Exactly solvable pieces for the spin-1 Heisenberg model on the martini lattice with the short diagonals of its nonagons, J = (1, 1, 1, 1)

Spins 1 sit on the infinite martini lattice with the short diagonals of its nonagons. Its 2D cell has four sites (A, B1 to B3), and B1(0,1) is B1 shifted by (0,1) cells. Each cell's 15 bonds form four symmetry classes:
class 1, J₁ = 1: B1–B2, B1–B3, B2–B3 (making triangles)
class 2, J₂ = 1: A–B1(0,1), A–B2(1,0), A–B3 (making three-arm stars)
class 3, J₃ = 1: B1–B2(1,−1), B1–B3(0,−1), B2–B3(−1,0) (short diagonals, making triangles)
class 4, J₄ = 1: A–B1, A–B1(1,0), A–B2, A–B2(0,1), A–B3(1,0), A–B3(0,1) (short diagonals, making a connected net)
H = Σ J Sᵢ·Sⱼ counts each bond once, with ħ = 1. Bound the ground-state energy per site, e.

Decimal bounds are rounded outwards (lower ones down, upper ones up). Gaps and percentages come from the printed numbers.

Let cₖ be the mean of ⟨S·S⟩ over class k. The classes have 3/4, 3/4, 3/4 and 3/2 bonds per site, so e = (3/4)c₁ + (3/4)c₂ + (3/4)c₃ + (3/2)c₄. An operator inequality on a small piece, averaged over its symmetry copies, constrains c₁, c₂, c₃ and c₄ in any state. Minimizing e under such constraints gives a lower bound. A piece's sites are numbered as listed, and a sum of spins shares its letter with its quantum number.

Single bonds allow −2 ≤ c₁, c₂, c₃, c₄ ≤ 1, so e ≥ −15/2, with the optimum c = (−2, −2, −2, −2).

Stars.
(a) On the seven-arm star {B1, A, B2, B3, A(−1,0), A(0,−1), B3(0,−1), B2(1,−1)}, K = S₂+…+S₈ and T = S₁+K give S₁·K = (1/2)T(T+1) − (1/2)K(K+1) − 1, with minimum −8 at (K, T) = (7, 6) (next −7 at (6, 5), then −6 at (5, 4)). Its bonds 1–3, 1–4 (class 1), 1–6 (class 2), 1–7, 1–8 (class 3) and 1–2, 1–5 (class 4) give 2c₁ + c₂ + 2c₃ + 2c₄ ≥ −8, which the last optimum's −14 violates.
(b) On the nine-arm star {A, B1, B2, B3, B1(1,0), B1(0,1), B2(1,0), B2(0,1), B3(1,0), B3(0,1)}, K = S₂+…+S₁₀ and T = S₁+K give S₁·K = (1/2)T(T+1) − (1/2)K(K+1) − 1, with minimum −10 at (K, T) = (9, 8) (next −9 at (8, 7), then −8 at (7, 6)). Its bonds 1–4, 1–6, 1–7 (class 2) and 1–2, 1–3, 1–5, 1–8, 1–9, 1–10 (class 4) give 3c₂ + 6c₄ ≥ −10, which the last optimum's −18 violates.
By (a) and (b), e = (3/8)(2c₁ + c₂ + 2c₃ + 2c₄) + (1/8)(3c₂ + 6c₄) ≥ −3 − 5/4 = −17/4, now at c = (−1, −1, −4/3, −7/6).

Simplices.
(c) On the triangle {B1, B3(0,−1), B2(1,−1)}, T = S₁+S₂+S₃ gives S₁·S₂ + S₁·S₃ + S₂·S₃ = (1/2)T(T+1) − 3, with minimum −3 at T = 0 (next −2 at 1, then 0 at 2). Its three bonds of class 3 give 3c₃ ≥ −3, which the last optimum's −4 violates.
(d) On the tetrahedron {A, B3, B1(0,1), B2(1,0)}, T = S₁+S₂+S₃+S₄ gives S₁·S₂ + S₁·S₃ + S₁·S₄ + S₂·S₃ + S₂·S₄ + S₃·S₄ = (1/2)T(T+1) − 4, with minimum −4 at T = 0 (next −3 at 1, then −1 at 2). Its bonds 1–2, 1–3, 1–4 (class 2) and 2–3, 2–4, 3–4 (class 3) give 3c₂ + 3c₃ ≥ −4, which the last optimum's −7 violates.
(e) The tetrahedron {A, B1, B2, B3} has the levels of (d). Its bonds 2–3, 2–4, 3–4 (class 1), 1–4 (class 2) and 1–2, 1–3 (class 4) give 3c₁ + c₂ + 2c₄ ≥ −4, which the last optimum's −19/3 violates.
The new optimum also rests on a piece of an earlier kind.
(f) On the six-arm star {A, B1, B2, B1(1,0), B2(0,1), B3(1,0), B3(0,1)}, K = S₂+…+S₇ and T = S₁+K give S₁·K = (1/2)T(T+1) − (1/2)K(K+1) − 1, with minimum −7 at (K, T) = (6, 5) (next −6 at (5, 4), then −5 at (4, 3)). Its six bonds of class 4 give 6c₄ ≥ −7, which the last optimum's −7 just meets.
By (f), (c), (d) and (e), e = (1/6)(6c₄) + (1/12)(3c₃) + (1/6)(3c₂ + 3c₃) + (1/4)(3c₁ + c₂ + 2c₄) ≥ −7/6 − 1/4 − 2/3 − 1 = −37/12, now at c = (−4/9, −1/3, −1, −7/6).

Complete multipartite pieces gain nothing, as c = (−4/9, −1/3, −1, −7/6) still satisfies all 12 inequalities kept for these pieces, which aren't listed here.

Pieces with weighted inner bonds.
(g) On the tetrahedron {A, B3, B1(0,1), B2(1,0)}, K = S₂+S₃+S₄ and T = S₁+K give S₁·K + 2(S₂·S₃ + S₂·S₄ + S₃·S₄) = (1/2)T(T+1) + (1/2)K(K+1) − 7, with minimum −6 at (K, T) = (0, 1) and (1, 0) (next −5 at (1, 1), then −3 at (1, 2) and (2, 1)). Its bonds 1–2, 1–3, 1–4 (class 2) and 2–3, 2–4, 3–4 (class 3), counted with their weights, give 3c₂ + 6c₃ ≥ −6, which the last optimum's −7 violates.
(h) On the 6-site piece {A, A(1,0), A(1,−1), B1(1,0), B2(1,0), B3(1,0)}, K = S₁+S₂+S₃, L = S₄+S₅+S₆ and T = K+L give K·L + 2(S₄·S₅ + S₄·S₆ + S₅·S₆) = (1/2)T(T+1) + (1/2)L(L+1) − (1/2)K(K+1) − 6, with minimum −8 at (K, L, T) = (3, 1, 2) and (3, 2, 1) (next −7 at (2, 1, 1)). Its three class-1, three class-2 and six class-4 bonds, counted with their weights, give 6c₁ + 3c₂ + 6c₄ ≥ −8, which the last optimum's −32/3 violates.
(i) On the three-triangle windmill {A, B1, B2, B1(1,0), B3(1,0), B2(0,1), B3(0,1)}, K = S₂+S₃, L = S₄+S₅, M = S₆+S₇, N = K+L+M and T = S₁+N give 2S₁·N + S₆·S₇ + S₄·S₅ + S₂·S₃ = T(T+1) − N(N+1) + (1/2)M(M+1) + (1/2)L(L+1) + (1/2)K(K+1) − 8, with minimum −11 at (K, L, M, N, T) = (1, 1, 1, 3, 2), (1, 1, 2, 4, 3), (1, 2, 2, 5, 4) and (2, 2, 2, 6, 5) (next −10), up to swapping like groups of sites. Its bonds 2–3, 4–5, 6–7 (class 1) and 1–2, 1–3, 1–4, 1–5, 1–6, 1–7 (class 4), counted with their weights, give 3c₁ + 12c₄ ≥ −11, which the last optimum's −46/3 violates.
By (d), (g), (h) and (i), e = (1/12)(3c₂ + 3c₃) + (1/12)(3c₂ + 6c₃) + (1/12)(6c₁ + 3c₂ + 6c₄) + (1/12)(3c₁ + 12c₄) ≥ −1/3 − 1/2 − 2/3 − 11/12 = −29/12, now at c = (−1/9, −2/3, −2/3, −8/9).

Trial states give upper bounds.
Point the spins in a plane, with A at 0°, B1 at 115°, B2 at 245°, B3 at 180°, and turn them by 30° and 330° per cell along the two axes. Then c₁ = (2/3)cos 65° + (1/3)cos 130°, c₂ = (2/3)cos 85° + (1/3)cos 180°, c₃ = (2/3)cos 95° + (1/3)cos 170° and c₄ = (1/3)cos 115° + (1/3)cos 145° + (1/3)cos 150°, so e ≤ −1.4994.
Put B2 and B3 down and A and B1 up in every cell. Then 2 of 3, 2 of 3, 2 of 3 and 4 of 6 bonds are antiparallel, so c = (−1/3, −1/3, −1/3, −1/3) and e ≤ −5/4 = −1.25.
On each antiparallel bond, with i up and j down, now apply exp(−2iθ SˣᵢSʸⱼ), and write s = sin θ, u = cos θ. These gates commute, and a partner of spin S shortens a site's mean spin by u^(2S). Summing 2S over a site's partners gives m = 12 (A), 8 (B1) and 10 (B2, B3). With g = uᵐ⁻¹, a gated bond's ⟨S·S⟩ is multiplied by gᵢgⱼ + s(gᵢ + gⱼ), and any other's by u^(2S) for each partner that its ends don't share:
  c₁ = (1/3)u⁴ − (2/3)u¹⁶ − (2/3)su⁷ − (2/3)su⁹
  c₂ = (1/3)u⁴ − (2/3)u²⁰ − (2/3)su⁹ − (2/3)su¹¹
  c₃ = (1/3)u¹² − (2/3)u¹⁶ − (2/3)su⁷ − (2/3)su⁹
  c₄ = (1/3)u¹² − (2/3)u²⁰ − (2/3)su⁹ − (2/3)su¹¹
At s = 0.13, c ≈ (−0.42144, −0.39921, −0.44267, −0.42044) and e ≤ −1.5781.
Or isolate the braced square {A, B3, B1, B2(1,0)}, repeated in every cell. Rotation-averaged ground states make all other bonds vanish. On {A, B3, B1, B2(1,0)}, K = S₃+S₄ and T = S₁+S₂+K give S₁·S₂ + S₁·K + S₂·K = (1/2)T(T+1) − (1/2)K(K+1) − 2, with minimum −5 at (K, T) = (2, 0). So e ≤ (−5)/4 = −5/4 = −1.25.

Each row keeps the pieces above it, except in the last column. Gaps run from the exact fractions above to the −1.5781 of the gated state, relative to its magnitude.
pieces added | inequalities kept for these pieces (the strongest for each left side) | e ≥ | gap | e ≥ from these and single bonds
single bonds | 8 | −7.5000 | 375% | −7.5000
stars | 40 | −4.2500 | 169% | −4.2500
simplices | 7 | −3.0834 | 95% | −3.2500
complete multipartite pieces | 12 | −3.0834 | 95% | −5.2500
pieces with weighted inner bonds | 648 | −2.4167 | 53% | −2.4167
The last column also rests on:
  c₁ + 2c₄ ≥ −3, from equal weights on the triangle {A, B1, B2}
  2c₁ + c₂ + c₃ + 2c₄ ≥ −8, from equal weights on the complete bipartite graph of 2 + 3 sites {A, B3, B1, B2, B1(0,1)}
  2c₂ + 4c₄ ≥ −8, from equal weights on the complete bipartite graph of 2 + 3 sites {A, A(1,0), B1(1,0), B2(1,0), B3(1,0)}
  6c₂ + 3c₃ ≥ −6, from weights 2 (1–2, 1–3, 1–4) and 1 (2–3, 2–4, 3–4) on the tetrahedron {A, B3, B1(0,1), B2(1,0)}
  for simplices, e = (3/4)(c₁ + 2c₄) + (1/4)(3c₂ + 3c₃) ≥ −9/4 − 1 = −13/4
  for complete multipartite pieces, e = (3/8)c₃ + (3/8)(2c₁ + c₂ + c₃ + 2c₄) + (3/16)(2c₂ + 4c₄) ≥ −3/4 − 3 − 3/2 = −21/4
  for pieces with weighted inner bonds, e = (1/9)(3c₂ + 6c₃) + (1/36)(6c₂ + 3c₃) + (1/12)(6c₁ + 3c₂ + 6c₄) + (1/12)(3c₁ + 12c₄) ≥ −2/3 − 1/6 − 2/3 − 11/12 = −29/12
Of the inequalities kept in all rows together, 694 aren't printed above, as no bound in the table needs them.

So −2.4167 ≤ e ≤ −1.5781. The gated state leaves slack 1.4744 in (d), 2.1464 in (g), 1.7511 in (h) and 4.6904 in (i). Multiplied by 1/12, 1/12, 1/12 and 1/12, that is 15%, 21%, 17% and 47% of the gap of 0.8386. With e ≤ −1.5781, single bonds and the lettered inequalities force c₁ ≥ −1.448; −1.000 ≤ c₃ ≤ 0.896; −1.167 ≤ c₄ ≤ 0.230.

Varying J₄ alone also uses:
  5c₁ + 3c₂ + 2c₃ ≥ −8, from weights 2 (1–2, 1–3, 1–4, 1–5) and 1 (2–3, 4–5) on the bow tie {B1, B2, B3, A(0,−1), B3(0,−1)}
  12c₁ + 3c₂ + 6c₄ ≥ −12, from weights 4 (4–5, 4–6, 5–6) and 1 (1–4, 1–5, 1–6, 2–4, 2–5, 2–6, 3–4, 3–5, 3–6) on the 6-site piece {A, A(1,0), A(1,−1), B1(1,0), B2(1,0), B3(1,0)}
The bound is then a broken line:
J₄ | optimal c | e ≥
0 to 1/4 | (−14/15, −2/3, −2/3, 1/5) | −17/10 + (3/10)J₄
1/4 to 1/2 | (−2/3, −2/3, −2/3, −1/3) | −3/2 − (1/2)J₄
1/2 to 2 | (−1/9, −2/3, −2/3, −8/9) | −13/12 − (4/3)J₄